A ladder of bounds on the lowest ¹Σ⁺, ³Σ⁺ and ³Π levels of NeB¹³⁺ at R = 1 bohr

Two electrons move in the continuum around fixed nuclei: Ne and B are a distance R apart, where R = 1. In atomic units Ĥ = h₁ + h₂ + 1/r₁₂, with h = −∇²/2 − 10/r_Ne − 5/r_B. Energies omit the nuclear repulsion, 50/1 = 50. The point group is C∞v, of whose rotations about the z axis only multiples of 45° are used to sort the states. In each of the sectors ¹Σ⁺ (totally symmetric), ³Σ⁺ and ³Π (transforming like x), the levels are E₀ ≤ E₁ ≤ …, with each multiplet counted once. Enclose E₀.

Bounds are rounded outwards (lower ones and ρ down, upper ones up). Percentage gaps come from the printed numbers.

The simplest bound unites the centres. With the hydrogen-like g_A = −∇²/2 − 15/r_A, h = (2/3)g_Ne + (1/3)g_B, so dropping the repulsion and filling each g's shells gives at least −225 for singlets (1s²) and −140.625 for triplets (1s 2s). The states of h below −7.4 are counted by the eigenvalues above 1 of its Birman–Schwinger kernel. Expanding that in 1300 Sturmians, with a bound on the rest, shows that eigenvalue number 19 is at most 0.957, so there are only 18: 8×σ + 4×π + δ. Gaussian orbitals |i⟩ approximate those, and π + 3×σ more allow for correlation. Bounds on their residuals prove h ≥ Σ eᵢ|i⟩⟨i| − 7.4(1 − P), where P projects on all 23. These are the main ones used below, with their radius about the centre of charge, their mean inverse distance from each kind of centre (which shows where they sit) and their e:

orbital | √⟨r²⟩ | ⟨1/r_Ne⟩ | ⟨1/r_B⟩ | e
1σ | 0.374 | 10.00 | 1.00 | −55.011
2σ | 0.663 | 1.24 | 4.47 | −23.065
3σ | 0.558 | 2.38 | 2.20 | −17.837
1π | 0.603 | 2.50 | 1.01 | −17.356
4σ | 0.79 | 2.58 | 0.78 | −16.328
2π | 0.88 | 1.24 | 1.53 | −11.682
5σ | 1.1 | 1.02 | 1.29 | −10.345
3π | 1.3 | 1.20 | 0.71 | −8.850
4π | 1.2 | 1.03 | 1.13 | −7.675

¹Σ⁺ has 11·12/2 (σ⊗σ) + 5·6/2 (π⊗π) + 1·2/2 (δ⊗δ) = 82 configurations. ³Σ⁺ has 11·10/2 (σ⊗σ) + 5·4/2 (π⊗π) = 65 configurations. ³Π has 11·5 (σ⊗π) + 5·1 (π⊗δ) = 60 configurations. Without repulsion a configuration has its bare energy, the sum of its e. A state with an electron outside P is only known to lie above −55.011 − 7.4 = −62.411, a ceiling on every bound from these orbitals. Bazley's projection restores part of the repulsion: by Cauchy–Schwarz, 1/r₁₂ is at least the operator that is (Q r₁₂ Q)⁻¹ on a set Q of configurations and 0 elsewhere, so that replacement lowers every level.

Alone in Q, a configuration is lifted by 1/⟨r₁₂⟩, which is less than its true ⟨1/r₁₂⟩, while the others stay at their bare energies. The lowest few are:

sector | configuration | bare | ⟨r₁₂⟩ | bare + 1/⟨r₁₂⟩ | ⟨1/r₁₂⟩
¹Σ⁺ | (1σ)² | −55.011 − 55.011 = −110.022 | 0.2188 | −105.45 | 6.25
¹Σ⁺ | 1σ 2σ | −55.011 − 23.065 = −78.076 | 0.9295 | −77.00 | 1.24
¹Σ⁺ | 1σ 3σ | −55.011 − 17.837 = −72.848 | 0.6299 | −71.26 | 2.36
¹Σ⁺ | 1σ 4σ | −55.011 − 16.328 = −71.339 | 0.5561 | −69.54 | 2.51
³Σ⁺ | 1σ 2σ | −55.011 − 23.065 = −78.076 | 0.9322 | −77.00 | 1.20
³Σ⁺ | 1σ 3σ | −55.011 − 17.837 = −72.848 | 0.6491 | −71.31 | 1.99
³Σ⁺ | 1σ 4σ | −55.011 − 16.328 = −71.339 | 0.5732 | −69.59 | 2.09
³Σ⁺ | 1σ 5σ | −55.011 − 10.345 = −65.356 | 1.216 | −64.53 | 0.978
³Π | 1σ 1π | −55.011 − 17.356 = −72.367 | 0.5367 | −70.50 | 2.26
³Π | 1σ 2π | −55.011 − 11.682 = −66.693 | 0.9977 | −65.69 | 1.21
³Π | 1σ 3π | −55.011 − 8.850 = −63.861 | 1.101 | −62.95 | 1.15
³Π | 1σ 4π | −55.011 − 7.675 = −62.686 | 1.213 | −61.86 | 1.02

With Q made of all configurations of the lowest orbitals (8.1 s in all), each sector's first two levels are bounded as follows:

orbitals | size of Q in ¹Σ⁺ | E₀ ≥ | E₁ ≥ | size of Q in ³Σ⁺ | E₀ ≥ | E₁ ≥ | size of Q in ³Π | E₀ ≥ | E₁ ≥
1 | 1 | −105.453 | −78.076 | 0 | −78.076 | −72.848 | 0 | −72.367 | −66.693
2 | 3 | −105.446 | −76.998 | 1 | −77.004 | −72.848 | 0 | −72.367 | −66.693
3 | 6 | −105.380 | −76.938 | 3 | −76.952 | −71.339 | 0 | −72.367 | −66.693
5 | 7 | −105.371 | −76.937 | 3 | −76.952 | −71.339 | 3 | −70.500 | −66.693
8 | 13 | −105.290 | −76.933 | 7 | −76.947 | −71.182 | 8 | −70.453 | −65.654
12 | 25 | −105.271 | −76.922 | 16 | −76.937 | −71.122 | 14 | −70.450 | −65.653
18 | 47 | −105.239 | −76.920 | 34 | −76.935 | −71.097 | 36 | −70.392 | −65.621
21 | 61 | −105.064 | −76.912 | 46 | −76.929 | −71.040 | 50 | −70.268 | −65.574
23 | 82 | −104.595 | −76.904 | 65 | −76.924 | −70.953 | 60 | −70.247 | −65.569

For a normalized ψ of K symmetrized correlated Gaussians, λ = ⟨Ĥ⟩ is an upper bound and r = (Ĥ − λ)ψ is the residual. If λ < ρ ≤ E₁, then (Ĥ − E₀)(Ĥ − ρ) ≥ 0, which gives Temple's E₀ ≥ λ − ‖r‖²/(ρ − λ). Even with half its kinetic energy, h is certified to stay above −116. So with T the electrons' kinetic energy and any s > 0, Ĥ + c ≥ (T + s)/2 for c = 232 + s/2. Dividing the product by Ĥ + c discounts the residual's short wavelengths, and gives the weighted bound E₀ ≥ λ − μ(ρ + c)/(ρ − λ) for a certified μ ≥ 2⟨r|(T + s)⁻¹|r⟩. Both norms are rounded up far enough to cover the rounding of λ.

¹Σ⁺ has ρ = −76.91, s = 50 and c = 257:

K | λ | ‖r‖² | μ | Temple's bound | weighted bound | seconds
2 | −101.805 | 5070 | 4.67 | −305.5 | −135.588 | 0.1
4 | −103.424 | 3440 | 1.17 | −233.2 | −111.371 | 0.2
8 | −103.886 | 1130 | 0.0874 | −145.8 | −104.470 | 0.4
16 | −103.9173 | 522 | 0.00896 | −123.3 | −103.9771 | 0.9
32 | −103.92045 | 197 | 0.000654 | −111.22 | −103.92482 | 1.9
64 | −103.920694 | 69.0 | 2.43×10⁻⁵ | −106.48 | −103.920857 | 4.7
128 | −103.9207006 | 45.3 | 7.06×10⁻⁶ | −105.60 | −103.9207477 | 9.8

In the last row ρ − λ = 27.0107006, so the weighted bound subtracts 7.06×10⁻⁶·180.09/27.0107006 ≤ 0.0000471.

³Σ⁺ has ρ = −70.96, s = 50 and c = 257:

K | λ | ‖r‖² | μ | Temple's bound | weighted bound | seconds
4 | −75.855 | 2200 | 1.65 | −525.3 | −138.566 | 0.2
8 | −76.628 | 1360 | 0.444 | −316.6 | −91.202 | 0.4
16 | −76.849 | 775 | 0.117 | −208.5 | −80.546 | 0.8
32 | −76.899 | 331 | 0.0135 | −132.7 | −77.322 | 2.1
64 | −76.9052 | 127 | 0.000999 | −98.3 | −76.9365 | 5.0
128 | −76.90564 | 51.0 | 8.35×10⁻⁵ | −85.49 | −76.90826 | 12
256 | −76.905665 | 33.0 | 1.95×10⁻⁵ | −82.46 | −76.906276 | 40

In the last row ρ − λ = 5.945665, so the weighted bound subtracts 1.95×10⁻⁵·186.04/5.945665 ≤ 0.000611.

³Π has ρ = −65.57, s = 50 and c = 257 (its Gaussians also reach ³Φ, which Bazley's bound puts above −62.411):

K | λ | ‖r‖² | μ | Temple's bound | weighted bound | seconds
2 | −67.979 | 2820 | 3.49 | −1238.6 | −345.311 | 0.1
4 | −69.601 | 2050 | 1.02 | −578.2 | −118.041 | 0.3
8 | −70.068 | 1120 | 0.173 | −319.1 | −77.431 | 0.6
16 | −70.161 | 486 | 0.0288 | −176.1 | −71.362 | 1.4
32 | −70.174 | 226 | 0.00381 | −119.3 | −70.333 | 3.1
64 | −70.1761 | 91.4 | 0.000653 | −90.1 | −70.2033 | 6.8
128 | −70.17632 | 67.9 | 0.000178 | −85.0 | −70.18372 | 18

In the last row ρ − λ = 4.60632, so the weighted bound subtracts 0.000178·191.43/4.60632 ≤ 0.00740.

Here are the lower bounds together. In brackets is each one's gap to the best upper bound, relative to the ionization energy (the ion's ground energy, from a separate trial function, less this level's upper bound: −55.006 + 103.920 = 48.914 for ¹Σ⁺, −55.006 + 76.905 = 21.899 for ³Σ⁺, −55.006 + 70.176 = 15.170 for ³Π).

method | ¹Σ⁺ | ³Σ⁺ | ³Π
united centres | −225 (248%) | −140.625 (291%) | −140.625 (464%)
bare | −110.022 (12%) | −78.076 (5.3%) | −72.367 (14%)
Bazley, one configuration | −105.453 (3.1%) | −77.004 (0.45%) | −70.504 (2.2%)
Bazley, 23 orbitals | −104.595 (1.4%) | −76.924 (0.084%) | −70.247 (0.47%)
Temple | −105.60 (3.4%) | −82.46 (25%) | −85.0 (98%)
weighted | −103.9207477 (0.000096%) | −76.906276 (0.0028%) | −70.18372 (0.049%)
E₀ ∈ | [−103.9207477, −103.9207006] | [−76.906276, −76.905665] | [−70.18372, −70.17632]

³Σ⁺ − ¹Σ⁺ is in [27.0144246, 27.0150827], and the first row whose bound on ³Σ⁺ proves that order is "bare". ³Π − ¹Σ⁺ is in [33.7369806, 33.7444277], and the first row whose bound on ³Π proves that order is "bare". Adding 50 for the centres puts ¹Σ⁺ above −53.921, at least 39.926 above separated ground-state Ne⁸⁺ + B⁵⁺ (at most −(10 − 5/16)² ≤ −93.847, by a screened 1s² trial function). Adding 50 for the centres puts ³Σ⁺ above −26.907, at least 35.593 above separated ground-state Ne⁹⁺ + B⁴⁺ (−50 − 25/2 = −62.5). The lowest triplet is ³Σ⁺, as the same methods give ³Π ≥ −70.18372, ³Δ ≥ −63.619 and at least −62.411 in every other sector. The last trial functions have these means, which are not bounds (Σ runs over the electrons, and equivalent centres are averaged):

state | kinetic energy | r₁₂ | 1/r₁₂ | Σ1/r_Ne | Σ1/r_B
¹Σ⁺ | 93.863 | 0.230 | 5.935 | 19.369 | 2.006
³Σ⁺ | 61.856 | 0.960 | 1.137 | 11.163 | 5.653
³Π | 60.572 | 0.578 | 2.106 | 12.271 | 2.028